13 repelling beads joined by 18 springs

Classical beads a to m move in three dimensions. Each of the springs ab, ag, ah, al, bc, cd, ce, cj, ef, ej, em, fg, gh, gl, hi, hl, ij, jk has the energy r²/2, and each of the 78 pairs of beads adds 1/r, r being their distance. Springs can cross. Enclose the lowest energy E₀.

Bounds are rounded outwards (lower ones down, upper ones up), the best c down, and energies in other dimensions up. Gaps come from the printed bounds.

For any w > 0, 1/r ≥ m(w) − wr²/2 with m = (3/2)w^(1/3), and equality at w = 1/r³. Giving each pair a weight w leaves Σ m(w) plus a quadratic form in the positions, with the matrix Ω = L − L(w), where L is the springs' graph Laplacian and L(w) that of the weights. So Ω ⪰ 0 proves E₀ ≥ Σ m(w).

Equal weights. The degrees are 4, 2, 4, 1, 4, 2, 4, 4, 2, 4, 1, 3, 1, and det(λ − L) = λ(λ⁴ − 10λ³ + 33λ² − 40λ + 13)(λ⁴ − 13λ³ + 54λ² − 76λ + 31)². Its lowest nonzero root, 0.5045, must cover the eigenvalue 13w of L(w), so w = 0.0388 (rounded down) and E₀ ≥ 39.60.

Paths. There are 18, 27, 24, 9 pairs at graph distances D = 1, 2, 3, 4. Try w = c/D³. By Cauchy–Schwarz a pair's r² is at most D times the sum of r² along a shortest path, so it loads each spring there by c/D², shared equally among such paths. The loads, divided by c, are
bc ef ij: 1 + 4/4 + 7/9 + 3/16 = 2.9653
ab fg hi: 1 + 4/4 + 5/9 + 3/16 = 2.7431
ce cj ej: 1 + 4/4 + (9/2)/9 + 1/16 = 2.5625
cd em jk: 1 + 3/4 + 5/9 + 3/16 = 2.4931
ag ah gh: 1 + 2/4 + (3/2)/9 + 1/16 = 1.7292
al gl hl: 1 + 1/4 + 1/9 + 1/16 = 1.4236
Loads up to 1 keep Ω ⪰ 0, so c ≈ 0.3372. The unrounded c gives m ≈ 1.04409, 0.52204, 0.34803, 0.26102 and E₀ ≥ 43.59. Testing Ω directly allows c = 0.4564, for 48.21.

Free weights. E is convex in the Gram matrix of the beads, so its minimum in 12 dimensions is easy to find, and its unrounded distances give the best w, here rounded down.
pairs | D | r | w | m
ab fg hi | 1 | 1.518 | 0.286 | 0.9883
ag ah gh | 1 | 1.152 | 0.653 | 1.3014
al gl hl | 1 | 1.106 | 0.738 | 1.3555
bc ef ij | 1 | 1.555 | 0.265 | 0.9635
cd em jk | 1 | 1.389 | 0.372 | 1.0788
ce cj ej | 1 | 1.429 | 0.342 | 1.0490
ac eg hj | 2 | 2.756 | 0.0477 | 0.5440
af ai bg bh fh gi | 2 | 2.267 | 0.0857 | 0.6613
bd fm ik | 2 | 2.382 | 0.0739 | 0.6295
be bj cf ci ei fj | 2 | 2.437 | 0.069 | 0.6152
bl fl il | 2 | 2.619 | 0.0556 | 0.5725
ck cm de dj ek jm | 2 | 2.567 | 0.059 | 0.5839
ad gm hk | 3 | 3.850 | 0.0175 | 0.3894
ae aj cg ch eh gj | 3 | 3.040 | 0.0355 | 0.4930
bf bi fi | 3 | 2.463 | 0.0669 | 0.6089
bk bm df di fk im | 3 | 3.702 | 0.0197 | 0.4051
cl el jl | 3 | 3.728 | 0.0193 | 0.4024
dk dm km | 3 | 3.261 | 0.0288 | 0.4598
ak am dg dh gk hm | 4 | 4.311 | 0.0124 | 0.3472
dl kl lm | 4 | 4.912 | 0.00843 | 0.3053
Ω has the diagonal 1.338, 0.837, 2.285, 0.288, 2.285, 0.837, 1.338, 1.338, 0.837, 2.285, 0.288, 0.536, 0.288, and exact elimination finds only the positive pivots 1.34, 0.456, 1.18, 0.06, 1.52, 0.505, 0.432, 1.00, 0.133, 0.102, 0.002, 0.001. So E₀ ≥ 50.579. Weights of 14 digits (0.02 s) give 50.606375, and with the best of 150 descents in 3D,
50.606375 ≤ E₀ ≤ 50.606376.

Relative to the upper bound, the gap is 22% with equal weights, 14% with paths, 4.7% with the best c and under 0.0001% with free weights. The relaxed optimum spans 3 dimensions (numerically), with Σx² = 30.5, 10.0, 10.0 along its principal axes. The best energies found in 1D (66.8290) and in 2D (52.3669) obey the same bound.